Moment hierarchy for the spin-1/2 Heisenberg model on a bond-depleted triangular lattice, J = (−0.5, 1, 0.8)

Spins 1/2 sit on an infinite triangular lattice with 2/7 of its bonds removed. Its 2D cell has seven sites (A, B1 to B6), and B3(−1,1) is B3 shifted by (−1,1) cells. Each cell's 15 bonds form three symmetry classes:
class 1, J₁ = −0.5: B1–B5, B1–B6, B2–B3, B2–B4, B3–B4, B5–B6 (making triangles)
class 2, J₂ = 1: A–B1, A–B2, A–B3(−1,1), A–B4(−1,0), A–B5(0,1), A–B6(−1,1) (making six-arm stars)
class 3, J₃ = 0.8: B1–B3(−1,0), B2–B6, B4–B5(0,1) (making dimers)
H = Σ J Sᵢ·Sⱼ counts each bond once, with ħ = 1. Bound the ground-state energy per site, e.

Bounds and proved ranges are rounded outwards (lower ends down, upper ends up). Gaps and percentages come from the printed numbers.

Let c₁, c₂, c₃ be the means of ⟨S·S⟩ over each class. Then e = −(3/7)c₁ + (6/7)c₂ + (12/35)c₃. Adding angular momenta shows −c₁ ≥ −1/4 on a bond, c₂ + c₃ ≥ −1 on a two-arm star (B1, A, B3(−1,0)) and 6c₂ ≥ −2 on a six-arm star (A, B1, B2, B4(−1,0), B5(0,1), B3(−1,1), B6(−1,1)). Multiplying by 3/7, 12/35 and 3/35 and summing gives e ≥ −0.6215.

Any state bounds e from above. These repeat a unit along the given cell vectors, perhaps with commuting or disjoint gates on top, so that interval arithmetic can evaluate them on the infinite lattice.
optimized unit | repeated by | e ≤
28 unentangled spins | (2,0) (0,2) | −0.2614
seven spins with 15 commuting gates exp(−iθSᶻSᶻ), one a bond, in local axes | (1,0) (0,1) | −0.3301
two 14-site clusters | (2,−4) (1,0) | −0.3387
two 14-site clusters joined by seven 4-site gates | (2,0) (0,2) | −0.3879

The matrix ⟨P†Q⟩ over any list of operators is positive semidefinite in every state. A ground state averaged over symmetries keeps its energy, so entries can be equated under translations and 6 point operations, and many vanish or coincide by spin symmetries and time reversal. Optimizing over the remaining entries, or moments, is a semidefinite program, whose dual certificate is verified in interval arithmetic. Lists are centred on A and B1, with 1 included, and reach is the sum of an operator's sites' distances from the centre, in bonds. For example, with A, B1, B2 as sites 0 to 2, the matrix's real part, summed over components, includes
P \ Q | S₀ | S₁ | S₂ | iS₀×S₁ | iS₀×S₂
S₀ | 3/4 | c₂ | c₂ | −c₂ | −c₂
S₁ | c₂ | 3/4 | ⟨S₁·S₂⟩ | c₂ | 0
S₂ | c₂ | ⟨S₁·S₂⟩ | 3/4 | 0 | c₂
iS₀×S₁ | −c₂ | c₂ | 0 | 3/8 − (1/2)c₂ | (1/2)⟨S₁·S₂⟩
iS₀×S₂ | −c₂ | 0 | c₂ | (1/2)⟨S₁·S₂⟩ | 3/8 − (1/2)c₂

rung | operators added (how many at each centre) | moments | e ≥ | relative gap to −0.3879 | uncertified c₁, c₂, c₃ | seconds
1 | Sᵢ to reach 1 (7+5) | 9 | −0.8278 | 113% | 0.56, −0.53, −0.39 | <0.1
2 | Sᵢ to reach 3 (31+31) | 74 | −0.7884 | 103% | 0.42, −0.49, −0.55 | <0.1
3 | Sᵢ·Sⱼ on bonds to reach 4 (30+19) | 159 | −0.5528 | 43% | 0.08, −0.38, −0.56 | <0.1
4 | Sᵢ×Sⱼ on bonds to reach 4 (30+19) | 326 | −0.4592 | 18% | 0.08, −0.27, −0.56 | 0.1
5 | rank-2 SᵢSⱼ on bonds to reach 4 (30+19) | 326 | −0.4592 | 18% | 0.08, −0.27, −0.56 | 0.1
6 | products of spins two steps apart to reach 3 (99+57) | 1053 | −0.4485 | 16% | 0.08, −0.25, −0.58 | 0.8
7 | three-spin products to reach 2 (60+24) | 1212 | −0.4410 | 14% | 0.07, −0.25, −0.58 | 1
8 | Sᵢ·Sⱼ on bonds to reach 6 (54+50); Sᵢ×Sⱼ on bonds to reach 7 (84+82); rank-2 SᵢSⱼ on bonds to reach 6 (54+50); three-spin products to reach 4 (156+100) | 4438 | −0.4278 | 10% | 0.06, −0.25, −0.56 | 29
Rank 2 is the symmetric traceless part of the tensor product, and pairs two steps apart get all three products. Three-spin products live on connected triples, as Sᵢ(Sⱼ·Sₖ) and Sᵢ·(Sⱼ×Sₖ). The levels of a six-arm star require 6c₂ ≥ −2, but rungs 1, 2 and 3 have −3.18, −2.94 and −2.28. Rung 4 has −1.62.

Starting from rung 7's −0.4410, each group of operators is either dropped or extended by one shell, and the extensions' gains were used to choose rung 8:
operators | e ≥ if dropped | next reach (how many) | moments | e ≥ if extended
Sᵢ | −0.4489 | 4 (55+52) | 1783 | −0.4405
Sᵢ·Sⱼ on bonds | −0.4416 | 5 (48+43) | 1498 | −0.4395
Sᵢ×Sⱼ on bonds | −0.4508 | 5 (48+43) | 1784 | −0.4361
rank-2 SᵢSⱼ on bonds | −0.4410 | 5 (48+43) | 2070 | −0.4410
products of spins two steps apart | −0.4471 | 4 (189+171) | 2796 | −0.4391
three-spin products | −0.4485 | 3 (132+72) | 1509 | −0.4325
Dropping Sᵢ×Sⱼ on bonds costs most, 0.0098 or 18% of that rung's gap. Of the extensions that were run, that of three-spin products gains most, 0.0085 or 16% of that rung's gap. Adding Sᵢ·Sⱼ on bonds gained 0.2356 at first, but only 0.0006 of that is lost by dropping them now.

Rung 8 raises the −0.6215 worked out above to −0.4278, with a separate certificate that isn't printed. So −0.4278 ≤ e ≤ −0.3879, which is 0.1265 to 0.1664 below the unentangled state's −0.2614. Diagonalizing 14 sites with periods (1,0) (1,−2) gives an uncertified −0.4045. Minimizing and maximizing a mean under rung 7 and e ≤ −0.3879 bounds it too.
symmetry-averaged mean | rung 8, uncertified | best trial state | proved range
c₁ | 0.055 | −0.012 | −0.127 to 0.221
c₂ | −0.247 | −0.224 | −0.311 to −0.139
c₃ | −0.560 | −0.586 | −0.702 to −0.192
S·S on A–B4 (2 steps) | 0.121 | not run | −0.109 to 0.208
S·S on A–B3 (2 steps) | −0.004 | not run | −0.232 to 0.165
S·S on A–A(1,0) (3 steps) | −0.088 | not run | ≥ −0.310
S·S on A–B1(1,0) (3 steps) | 0.037 | not run | not run
S·S on A–B1(−1,0) (4 steps) | 0.105 | not run | not run

At other values of the spin S, rung 7 and a state with commuting gates, its repeating unit and angles chosen afresh for each row, give these bounds, beside the rung's uncertified means, all divided by S²:
S | e/S² ≥ | e/S² ≤ | relative gap | c₁ | c₂ | c₃ | S·S on A–B4
1 | −1.3924 | −1.1738 | 19% | 0.44 | −0.83 | −1.45 | 0.36
3/2 | −1.2710 | −1.1279 | 13% | 0.49 | −0.77 | −1.17 | 0.31
2 | −1.2130 | −1.1054 | 9.7% | 0.51 | −0.74 | −1.04 | 0.29
5/2 | −1.1790 | −1.0920 | 8.0% | 0.52 | −0.72 | −0.97 | 0.27
3 | −1.1568 | −1.0831 | 6.8% | 0.53 | −0.71 | −0.93 | 0.27